A donor in a parabolic well and a perpendicular magnetic field

The confinement has ω_z = 4, and B = 3 lies along z. In effective atomic units and without spin, H = ½(p + A)² + 8z² − 1/r, with A = (−1.5y, 1.5x, 0). Enclose E, the lowest level with L_z = m = −2 and even parity under z → −z, in the 3D continuum.

Bounds, including intermediate ones, are rounded outwards (lower ones down, upper ones up). Gaps and percentages come from the printed numbers.

In this sector H = H₀ − 1/r with H₀ = ½p² + 1.125ρ² + 8z² − 3, where ρ² = x² + y². Its transverse frequency is 1.5. Its spectrum in the sector starts at E₀ = 3·1.5 + 0.5·4 − 3 = 3.5.

Dropping the harmonic terms leaves the Coulomb level n = 3, so E ≥ −1/18 − 3. By the diamagnetic inequality, 0.21(p + A)² − 1/r ≥ −0.5/0.42. The rest of H is at least 2.3931, so E ≥ 1.2026. The tangent 1.125ρ² ≥ 2.923 − 1.89875/ρ² turns |m| = 2 into 0.45 and n into 1.45, so dropping the well in z, E ≥ −0.3149. Giving 0.06p² to the attraction puts its level n = 3 at −(1/18)/0.12. Then H₀ − 0.06p² starts at 6.5·√0.88 − 3 ≥ 3.0975. Together, E ≥ 2.6345. From above, the trial function r² e^(−λr) with nℓ = 3d has ⟨H⟩ = 0.5λ² − (1/3)λ − 3 + 29.5/λ², and λ = 2.9 gives E ≤ 3.7461.

To prove E ≥ ε, show that H − ε has no negative eigenvalue. For a share t of the kinetic energy, write H − ε = [t(p² + λ²)/2 − 1/r] + W. The bracket is diagonal in the Sturmians, which are Coulomb functions with the common exponent λ and ⟨1/r⟩ = 1. Its entries are tλn − 1, with n = radial nodes + ℓ + 1, so only the first few are negative. If W ≥ 0, then W ≥ WP(PWP)⁻¹PW for any projector P (Aronszajn), and with P on a few Sturmians that leaves a finite matrix. For one function φ, with w = ⟨s, Wφ⟩ on each Sturmian s, the determinant changes sign, so that one negative eigenvalue is lifted, if ⟨φ, Wφ⟩ + Σw²/(tλn − 1) < 0. Sturmians left out of a table have w = 0.

Take t = 0.0862, λ = 3.5 and ε = 2.685. Then H₀ − 0.0431p² starts at 6.5·√0.9138 − 3 ≥ 3.2135. That is at least ε + tλ²/2 = 3.212975, so W ≥ 0. For the single Sturmian φ with nℓ = 3d,
  Wφ = [9.5949/r − 11.81 + 1.125ρ² + 8z²]φ.
The table has each operator's element between s and φ at λ = 1. By scaling, w is their sum with the weights −11.81/3.5 ≈ −3.3743, 1.125/3.5³ ≈ 0.026239 and 8/3.5³ ≈ 0.18659, plus 9.5949 for s = φ.
s (nℓ) | overlap | ρ² | z² | w | tλn − 1 | w²/(tλn − 1)
3d | 3 | 36 | 6 | 1.536 | −0.0949 | −24.86
4d | −√6/2 | −18√6 | −3√6 | 1.605 | 0.2068 | 12.46
5d | 0 | 36√21/7 | 6√21/7 | 1.351 | 0.5085 | 3.589
5g | 0 | −30√7/7 | 30√7/7 | 1.818 | 0.5085 | 6.500
6d | 0 | −9√14/7 | −3√14/14 | −0.2758 | 0.8102 | 0.09389
6g | 0 | 3√70/7 | −3√70/7 | −0.5750 | 0.8102 | 0.4081
The last column and ⟨φ, Wφ⟩ = 1.536 add up to −0.27 < 0. That lifts the bracket's only negative entry, so E ≥ 2.685.

Now P takes all Sturmians with n ≤ N. The upper bound is Rayleigh–Ritz's in the same shells, with its own λ, and both are checked in interval arithmetic.
N | functions | λ | t | lower | upper | gap/binding | seconds, given λ
3 | 1 | 3.5 | 0.0862 | 2.68 | 3.8 | 1.4 | 0.01
4 | 2 | 2.9 | 0.107 | 2.692 | 3.43 | 0.93 | 0.03
5 | 4 | 3.5 | 0.0846 | 2.699 | 2.89 | 0.24 | 0.04
7 | 9 | 4 | 0.07033 | 2.7046 | 2.729 | 0.031 | 0.03
9 | 16 | 5 | 0.05033 | 2.70519 | 2.7086 | 0.0043 | 0.03
12 | 30 | 6 | 0.03734 | 2.705302 | 2.70549 | 2.4e-4 | 0.05
16 | 56 | 6 | 0.03734 | 2.705337 | 2.7053533 | 2.1e-5 | 0.09
22 | 110 | 8 | 0.022 | 2.705351860 | 2.705351889 | 3.6e-8 | 0.04
The binding energy obeys 0.794648111 ≤ E₀ − E ≤ 0.794648140, and relative gaps use its lower end. The earlier lower bounds fall short of the best upper one by 725% (free atom), 189% (diamagnetic inequality), 380% (tangent), 8.9% (shared kinetic energy) and 2.6% (one-function projection). For a host like CdTe (mass 0.1, permittivity 10) the energy unit is 27.2 meV, so this level lies about 21.6 meV below E₀ at 70.5 T.

Keeping only the lowest angular momenta, at N = 16 and the same λ, with t searched afresh:
max ℓ | its weight in ψ at N = 22 (uncertified) | lower | upper
2 | 0.9169 | 2.678 | 3.31
4 | 0.0759 | 2.7036 | 2.787
6 | 0.0066 | 2.70515 | 2.7149
8 | 5.3e-4 | 2.70530 | 2.70632
10 | 4.1e-5 | 2.705319 | 2.705440

The best Ritz function's moments (uncertified), with the first trial's in brackets, are ⟨1/r⟩ ≈ 0.813 (0.967), ⟨ρ²⟩ ≈ 1.84 (1.43) and ⟨z²⟩ ≈ 0.123 (0.238).

Other levels, bounded the same way:
sector | level | lower | upper | level − E ≥ | ≤
m = 0, even in z | 1 | 1.69378 | 1.69380 | −1.01158 | −1.01155
m = 0, odd in z | 1 | 6.25164 | 6.25174 | 3.54628 | 3.54639
m = −1, even in z | 1 | 2.46023 | 2.46033 | −0.24513 | −0.24502

Varying B:
B | E₀ | binding at least | at most
1.05 | 2.525 | 0.49368 | 0.49369
2.1 | 3.05 | 0.67676 | 0.67678
3 | 3.5 | 0.79464 | 0.79465
4.2 | 4.1 | 0.92276 | 0.92277